Checking a proposed bound for seven Pauli strings on four qubits

Each site has a spin ½ with Pauli matrices X, Y, Z, and a string is a product of these. A bound on the lowest eigenvalue E₀ is claimed by adding the numbered lines. Is the proof sound, and is the claim true?
  (a) H = −2Y₁ − 2X₃ − 4Y₁X₃ − X₁Z₃ + X₂X₄ − 4X₃Z₄ − Y₁X₃Z₄
    (1) −2Y₁ − 2X₃ − 4Y₁X₃ ≥ −4, as the strings commute, and their product keeps the three terms from all being negative
    (2) −X₁Z₃ − 4X₃Z₄ ≥ −√17, as these anticommute
    (3) X₂X₄ − Y₁X₃Z₄ ≥ −√2, as these anticommute
    Claim: E₀ ≥ −4 − √2 − √17
  (b) H = 3Y₁ − 4X₃ + 3Y₁X₃ + 2X₁Z₃ + X₂X₄ + X₃Z₄ − 3Y₁X₃Z₄
    (1) 3Y₁ ≥ −3
    (2) −4X₃ + 2X₁Z₃ ≥ −2√5, as these anticommute
    (3) 3Y₁X₃ ≥ −3
    (4) X₂X₄ − 3Y₁X₃Z₄ ≥ −√10, as these anticommute
    (5) X₃Z₄ ≥ −1
    Claim: E₀ ≥ −7 − 2√5 − √10
  (c) H = −Y₁ + X₃ + Y₁X₃ − X₁Z₃ + X₂X₄ + X₃Z₄ + Y₁X₃Z₄
    (1) −Y₁ ≥ −1
    (2) Y₁X₃ ≥ −1
    (3) −X₁Z₃ + X₃Z₄ ≥ −√2, as these anticommute
    (4) X₂X₄ + Y₁X₃Z₄ ≥ −√2, as these anticommute
    Claim: E₀ ≥ −2 − 2√2
  (d) H = −3Y₁ − 3X₃ − Y₁X₃ − 2X₁Z₃ + X₂X₄ + 3X₃Z₄ − 2Y₁X₃Z₄
    (1) −3Y₁ + 3X₃Z₄ − 2Y₁X₃Z₄ ≥ −4, as one term is frustrated
    (2) −3X₃ − 2X₁Z₃ ≥ −√13, as these anticommute
    (3) −Y₁X₃ ≥ −1
    (4) X₂X₄ ≥ −1
    Claim: E₀ ≥ −6 − √13

Proved bounds are rounded outwards (lower ones down, upper ones up). Percentages come from the rounded numbers as printed.

(a) Line by line:
(1) (−Y₁)(−X₃) = Y₁X₃, so when the first two terms are negative the third is negative too. The least value is −8, not −4.
(2) (−X₁Z₃ − 4X₃Z₄)² = 17, so the minimum is −√17.
(3) (X₂X₄ − Y₁X₃Z₄)² = 2, so the minimum is −√2.
The left sides add up to H. With line (1) corrected, the argument proves only E₀ ≥ −8 − √17 − √2 = −8 − √2 − √17 ≥ −13.5374, against the claimed −4 − √2 − √17 ≈ −9.5373.

For an upper bound, take these blocks side by side (unnormalized, with Z = 1 on ↑):
  6|↑↑⟩ + (6 − i)|↑↓⟩ + (1 + 6i)|↓↑⟩ + 6i|↓↓⟩ on sites 1 and 3, with ⟨Y₁⟩ = ⟨X₃⟩ = 72/73, ⟨X₁Z₃⟩ = 12/73, ⟨Y₁X₃⟩ = 1
  7|↑↑⟩ − |↓↓⟩ on sites 2 and 4, with ⟨Z₄⟩ = 24/25, ⟨X₂X₄⟩ = −7/25
A term's mean is the product of its parts' means in the blocks. This gives ⟨H⟩ = −2·(72/73) − 2·(72/73) − 4 − 12/73 − 7/25 − 4·(72/73)·(24/25) − 24/25 = −959/73 ≤ −13.1369. That is below the claimed bound, so the claim is false.

Hence −13.5374 ≤ E₀ ≤ −13.1369, a gap of 3.0% of the trial energy's depth below the spectrum's mean (at 0). Numerically (uncertified) E₀ ≈ −13.1628, so the lower bound has 94% of the slack.

(b) Line by line:
(1) (3Y₁)² = 9, so the minimum is −3.
(2) (−4X₃ + 2X₁Z₃)² = 20, so the minimum is −2√5.
(3) (3Y₁X₃)² = 9, so the minimum is −3.
(4) (X₂X₄ − 3Y₁X₃Z₄)² = 10, so the minimum is −√10.
(5) (X₃Z₄)² = 1, so the minimum is −1.
The left sides add up to H. So the proof is sound, and E₀ ≥ −7 − 2√5 − √10 ≥ −14.6345.

For an upper bound, take these blocks side by side:
  4|↑↑⟩ + (4 − i)|↑↓⟩ + (−1 − 4i)|↓↑⟩ − 4i|↓↓⟩ on sites 1 and 3, with ⟨Y₁⟩ = −32/33, ⟨X₃⟩ = 32/33, ⟨X₁Z₃⟩ = −8/33, ⟨Y₁X₃⟩ = −1
  6|↑↓⟩ − |↓↑⟩ − |↓↓⟩ on sites 2 and 4, with ⟨Z₄⟩ = −18/19, ⟨X₂X₄⟩ = −6/19
This gives ⟨H⟩ = 3·(−32/33) − 4·(32/33) + 3·(−1) + 2·(−8/33) − 6/19 + (32/33)·(−18/19) − 3·(−1)·(−18/19) = −2999/209 ≤ −14.3492.

Hence −14.6345 ≤ E₀ ≤ −14.3492, a gap of 2.0% of the trial energy's depth below the spectrum's mean (at 0). Numerically E₀ ≈ −14.3704, so the lower bound has 93% of the slack.

(c) Line by line:
(1) (−Y₁)² = 1, so the minimum is −1.
(2) (Y₁X₃)² = 1, so the minimum is −1.
(3) (−X₁Z₃ + X₃Z₄)² = 2, so the minimum is −√2.
(4) (X₂X₄ + Y₁X₃Z₄)² = 2, so the minimum is −√2.
The left sides add up to H − (X₃), not to H. With the missing term bounded by its size, the argument proves only E₀ ≥ −1 − 1 − √2 − √2 − 1 = −3 − 2√2 ≥ −5.8285, against the claimed −2 − 2√2 ≈ −4.8284.

For an upper bound, take these blocks side by side:
  3|↑↑⟩ + (−3 + i)|↑↓⟩ + (1 + 3i)|↓↑⟩ − 3i|↓↓⟩ on sites 1 and 3, with ⟨Y₁⟩ = 18/19, ⟨X₃⟩ = −18/19, ⟨X₁Z₃⟩ = 6/19, ⟨Y₁X₃⟩ = −1
  4|↑↑⟩ − |↓↓⟩ on sites 2 and 4, with ⟨Z₄⟩ = 15/17, ⟨X₂X₄⟩ = −8/17
This gives ⟨H⟩ = −18/19 − 18/19 − 1 − 6/19 − 8/17 + (−18/19)·(15/17) + (−1)·(15/17) = −1744/323 ≤ −5.3993. That is below the claimed bound, so the claim is false.

Hence −5.8285 ≤ E₀ ≤ −5.3993, a gap of 7.9% of the trial energy's depth below the spectrum's mean (at 0). Numerically E₀ ≈ −5.4073, so the lower bound has 98% of the slack.

(d) Line by line:
(1) (−Y₁)(X₃Z₄) = −Y₁X₃Z₄, so when the first two terms are negative the third is positive. The cheapest term to give up leaves −4.
(2) (−3X₃ − 2X₁Z₃)² = 13, so the minimum is −√13.
(3) (−Y₁X₃)² = 1, so the minimum is −1.
(4) (X₂X₄)² = 1, so the minimum is −1.
The left sides add up to H. So the proof is sound, and E₀ ≥ −6 − √13 ≥ −9.6056.

For an upper bound, take these blocks side by side:
  2|↑↑↑⟩ − 4|↑↑↓⟩ + (2 − i)|↑↓↑⟩ + (−4 + i)|↑↓↓⟩ + (1 + 2i)|↓↑↑⟩ + (−1 − 4i)|↓↑↓⟩ + 2i|↓↓↑⟩ − 4i|↓↓↓⟩ on sites 1, 3 and 4, with ⟨Y₁⟩ = ⟨X₃⟩ = 20/21, ⟨X₄⟩ = −17/21, ⟨X₁Z₃⟩ = 2/7, ⟨Y₁X₃⟩ = 1, ⟨X₃Z₄⟩ = ⟨Y₁X₃Z₄⟩ = −4/7
  |↑⟩ + |↓⟩ on site 2, with ⟨X₂⟩ = 1
This gives ⟨H⟩ = −3·(20/21) − 3·(20/21) − 1 − 2·(2/7) − 17/21 + 3·(−4/7) − 2·(−4/7) = −26/3 ≤ −8.6666.

Hence −9.6056 ≤ E₀ ≤ −8.6666, a gap of 11% of the trial energy's depth below the spectrum's mean (at 0). Numerically E₀ ≈ −8.6875, so the lower bound has 98% of the slack.